Delsarte–Yudin and Cohn–Woo three-point bounds for 20 particles on the sphere S³ with the Riesz repulsion 1/r⁴

N = 20 classical particles lie on the unit sphere in ℝ⁴, and r is the chord between two. The energy E sums 1/r⁴ over all 190 pairs, and E₀ is its minimum.

Bounds are rounded outwards (lower ones down, upper ones up) after allowing for numerical error, which can move even a round value. The percentages that pairs and triples leave or close come from the printed bounds.

With t = x·y = 1 − r²/2, a pair has f(t) = 1/(2 − 2t)². The zonal polynomials of S³ are P₁ = t, P₂ = (4t² − 1)/3, P₃ = 2t³ − t, P₄ = (16t⁴ − 12t² + 1)/5, P₅ = (16t⁵ − 16t³ + 3t)/3, … By the addition theorem, each structure factor S_k = 1 + (1/10) Σ_pairs P_k(t) is a sum of squares. For h = Σ c_k P_k,
E = 200 c₀ − 10 h(1) + Σ_pairs (f − h) + 10 Σ_(k≥1) c_k S_k,
so E₀ ≥ 200 c₀ − 10 h(1) if h ≤ f and c₁, c₂, … ≥ 0.

Where should h touch f? The uniform moments are ⟨t^j⟩ = 0, 1/4, 0, 1/8, 0, … If S₁ to S_m vanished, a particle's 19 partners would have Σ t^j = 20⟨t^j⟩ − 1 = −1, 4, −1, 3/2, −1, … up to j = m. Rule m, the Gauss or Radau quadrature for these sums, puts w partners at each root t of a polynomial. As f's derivatives are nonnegative, its Hermite interpolant there is an h ≤ f. Each has c_k ≥ 0, and proves E₀ ≥ 10 Σ w f. The last column is the rule's own 1 + Σ w P_(m+1)(t), which no real configuration can make negative. All entries are calculated from the unrounded t and w.
m | polynomial | t (w) | f(t) | lower bound | S_(m+1)
1 | 19t + 1 | −1/19 (19) | 0.2256 | 42.8 | −5.3
2 | (t + 1)(6t − 1) | −1 (3.57), 1/6 (15.43) | 0.06250, 0.3600 | 57.7 | −5.0
3 | 5t² + t − 1 | −0.558 (8.52), 0.358 (10.48) | 0.1030, 0.6070 | 72.39 | −1.6
4 | (t + 1)(6t² − 1) | −1 (1), −0.408 (9), 0.408 (9) | 0.06250, 0.1261, 0.7139 | 76.224 | 0
The rule for m = 5 is the same. Rule 4 has S₆ = 4.8, S₇ = 0, S₈ = 0.25, S₉ = 0, S₁₀ = 2.2, and nothing negative up to k = 18, so by duality those degrees add nothing.

For an explicit h of degree 4, round the nodes to −1, −0.4, −0.4, 0.4, 0.4 (doubled where h is tangent). Calculated unrounded and shown to 5 decimals, f's divided differences are
order 0: 0.0625, 0.12755, 0.12755, 0.69444, 0.69444
order 1: 0.10842, 0.18222, 0.70862, 2.31481
order 2: 0.123, 0.658, 2.00775
order 3: 0.38215, 1.68718
order 4: 0.93217
h = 0.0625 + 0.10842(t + 1) + 0.123(t + 1)(t + 0.4) + 0.38215(t + 1)(t + 0.4)² + 0.93217(t + 1)(t + 0.4)²(t − 0.4)
= 0.2216 + 0.43867t + 1.03458t² + 1.68718t³ + 0.93217t⁴
= 0.59677 + 1.28226 P₁ + 1.30028 P₂ + 0.84359 P₃ + 0.2913 P₄.
Here f − h = (t + 1)(t + 0.4)²(t − 0.4)² f⁽⁵⁾(ξ)/120 ≥ 0, h(1) = 4.3142 and E₀ ≥ 76.21.

Could real particles follow rule 4? Call its shells A, B, C. The polynomials ℓ_a = Σ ℓ_ak P_k that are 1 on shell a and 0 on the others are 0.1 + 0.9 P₂, 0.3275 − 1.2247 P₁ − 1.5523 P₂, 0.5725 + 1.2247 P₁ + 0.6523 P₂. Sums of their products would be uniform averages, so a pair in shell c, at t, would carry 20 Σ ℓ_ak ℓ_bk P_k(t)/n_k − ℓ_a(1)δ_bc − ℓ_b(1)δ_ac triangles with the other sides a and b, where n_k = 1, 4, 9 counts harmonics. The table uses the unrounded t and ℓ, and takes each triangle on one of its sides.
ab on c | Gram determinant | count
AA on A | −4 | 0
AB on A | −1.983 | 0
AC on A | −0.35 | 0
BB on A | −0.667 | 0
BC on A | 0 | 9
CC on A | −0.667 | 0
BB on B | 0.364 | 3.388
BC on B | 0.636 | 4.612
CC on B | 0.364 | 3.388
CC on C | 0.636 | 4.612
The counts aren't all integers.

For three distinct particles x, y, z let u = x·y, v = x·z, p = y·z − uv and q = (1 − u²)(1 − v²). The zonal polynomials of the azimuths about x become Q₀ = 1, Q₁ = p, Q₂ = (3p² − q)/2, Q₃ = (5p³ − 3pq)/2, Q₄ = (35p⁴ − 30p²q + 3q²)/8, Q₅ = (63p⁵ − 70p³q + 15pq²)/8, … Averaged over triples, M_k[i, j] = 18⟨u^i v^j Q_k⟩ + ⟨u^(i+j) (1 − u²)^k⟩ is positive semidefinite, by the same addition theorem, and the Gram determinant requires q ≥ p². A semidefinite program adds this up to total degree D, and interval arithmetic verifies its bound.
D | moments | nearest shells t (w) with w > 0.06, uncertified | lower bound | seconds
8 | 40 | −1 (1), −0.41 (9), 0.41 (9) | no gain | 0.4
10 | 66 | −1 (1), −0.41 (9), 0.41 (9) | no gain | 0.8
12 | 101 | −1 (1), −0.41 (9), 0.41 (9) | no gain | 1.8
14 | 146 | −1 (1), −0.41 (9), 0.41 (9) | no gain | 6.2

The best of 1000 numerical descents has, numerically, 2 kinds of site (12 + 8). Its pairs lie at t = −1 (×10), −0.442 (×48), −0.415 (×24), −1/3 (×12), −0.170 (×6), 0.170 (×6), 1/3 (×12), 0.415 (×24), 0.442 (×48), where f = 0.06250, 0.1203, 0.1248, 0.1406, 0.1827, 0.3627, 0.5625, 0.7307, 0.8016 (at the unrounded t). Its verified energy gives 76.224 ≤ E₀ ≤ 77.123. Pairs alone leave 1.2% of the upper bound. Triples close 0% of that at D = 8, 0% at D = 10, 0% at D = 12 and 0% at D = 14, leaving 1.2%.